14 s and d bosons between the U(5), O(6) and SU(3) limits: the lowest L = 0 level

In the interacting boson model of a nucleus, 14 bosons occupy one s and five d states. With n_d the number of d bosons, d̃_m = (−1)^m d_(−m) and T_k = [d† × d̃] coupled to rank k,
H = 50 n_d − Q·Q, Q = d†s + s†d̃ − 0.4 (√7/2) T₂,
in units of the quadrupole strength. Bound E, the lowest energy with angular momentum L = 0.

After allowing for any numerical error, bounds are rounded outwards (lower ones down, upper ones up), and gaps come from the printed numbers. In the pair matrices, diagonal elements are rounded down, and the others away from zero.

Q = 0.6 Q′ + 0.4 Q″ mixes generators of O(6) and SU(3), so Q·Q = 0.6 Q′·Q′ + 0.4 Q″·Q″ − 0.42 T₂·T₂. In the labels σ of O(6) and τ of O(5), Q′·Q′ = σ(σ + 4) − τ(τ + 3), while Q″·Q″ = C/2 − 3L(L + 1)/8 with the SU(3) Casimir C = λ² + μ² + λμ + 3λ + 3μ, and T₂·T₂ = [4n_d(n_d + 5) − 4τ(τ + 3) + L(L + 1)]/14. So at L = 0, H = f − 0.6 σ(σ + 4) − 0.2 C, with f = 50.6 n_d + 0.12 n_d² + 0.48 τ(τ + 3), and E is at least the sum of the parts' minima. This L allows τ = 0, 3, 6, 9, 12 with n_d = τ, τ + 2, …, and f is least at n_d = 0, τ = 0. With σ ≤ 14 and C ≤ 28·31 (at λ = 28, μ = 0), E ≥ 0 − 151.2 − 173.6 ≥ −324.80. The first two parts both conserve τ, and together are tridiagonal in n_d, since σ(σ + 4) = 14·18 − P†P with P = d̃·d̃ − s². At τ = 0 the diagonal is (−42, 35.68, 123.92, 222.72, 332.08, 452, 582.48, 723.52) and the off-diagonal −0.6·(√1820, √3696, √4860, √4928, √3900, √2160, √476), with no eigenvalue below −50.39. Next, τ = 3 has none below 67.23, τ = 6 none below 210.11 and τ = 9 none below 375.15, nor does the remaining τ. So E ≥ −50.39 − 173.6 ≥ −223.99.

H is also a sum over 91 pairs, once one-body terms are shared among 13 partners. On the pair states (s², d²) of spin 0, (sd, d²) of spin 2 and d² of spin 4, the pair Hamiltonian, rounded so that its lowest eigenvalues can only fall, is [−0.7693, −4.4722; −4.4722, 6.9353], [1.363, 1.4967; 1.4967, 7.6153] and 7.3353, with lowest eigenvalues ≥ −2.8197, 1.0231 and 7.3353. So E ≥ 91·(−2.8197) ≥ −256.60. Fixing ⟨L·L⟩ = 0 gives −160.98. That optimum is no state, since its unrounded moments give ⟨|d†s − s†d̃|²⟩ ≈ −99 and ⟨T₃·T₃⟩ ≈ −8.5.

Squares of one-body operators can't be negative, so they can be subtracted from H first, as can any multiple of L·L, which vanishes in this sector. The best choice, rounded, is O₁†·O₁ + 1.809 T₃·T₃ + 0.8195 L·L, with O₁ = −0.478 d†s + 1.172 s†d̃ + 0.386 (√7/2) T₂. The pair matrices become [−0.945, −1.9668; −1.9668, 19.9155], [−1.0257, 0.9955; 0.9955, 8.3522] and −1.129, with lowest eigenvalues ≥ −1.1289, −1.1303 and −1.129. So E ≥ 91·(−1.1303) ≥ −102.86. Unrounded, the bound is −102.74. Reoptimized, it falls to −126.90 without the squares of rank 2 and −102.88 without T₃·T₃, while any other one kind can be left out to these digits.

The lowest L = 0 states of the three symmetry limits, and diagonalization (588 states), give upper bounds. The relaxations' moments are uncertified.
source | bound on E | ⟨n_d⟩ | ⟨n_d²⟩ | ⟨Q·Q⟩
U(5) vibrator | ≤ −69.99 | 0 | 0 | 70.00
O(6) γ-soft rotor | ≤ 45.65 | 6.07 | 40.73 | 257.69
SU(3) rotor | ≤ 162.43 | 8.99 | 84.12 | 286.95
diagonalization | ≤ −100.61 | 0.98 | 2.75 | 149.43
with squares (30 ms) | ≥ −102.74 | 1.15 | 3.29 | 160.33
pairs and L·L (20 ms) | ≥ −160.98 | 1.41 | 19.74 | 231.48
So −102.74 ≤ E ≤ −100.61, with the lower bound from the unrounded squares, which aren't printed. Relative to the quadrupole energy 149.43, the gaps are 150% for the separate Casimirs, 83% for the tridiagonal bound, 40% for pairs with ⟨L·L⟩ fixed and 1.4% with squares.

Two lower bounds and the upper bound, for even L up to 8:
L | tridiagonal | with squares | E ≤
0 | −223.99 | −102.74 | −100.61
2 | −186.81 | −97.41 | −76.58
4 | −145.00 | −84.60 | −46.53
6 | −98.81 | −64.37 | −10.84
8 | −48.39 | −36.72 | 29.99
E(2) − E(0) lies between 3.20 and 26.16, and the ratio [E(4) − E(0)]/[E(2) − E(0)] between 0.66 and 16.90.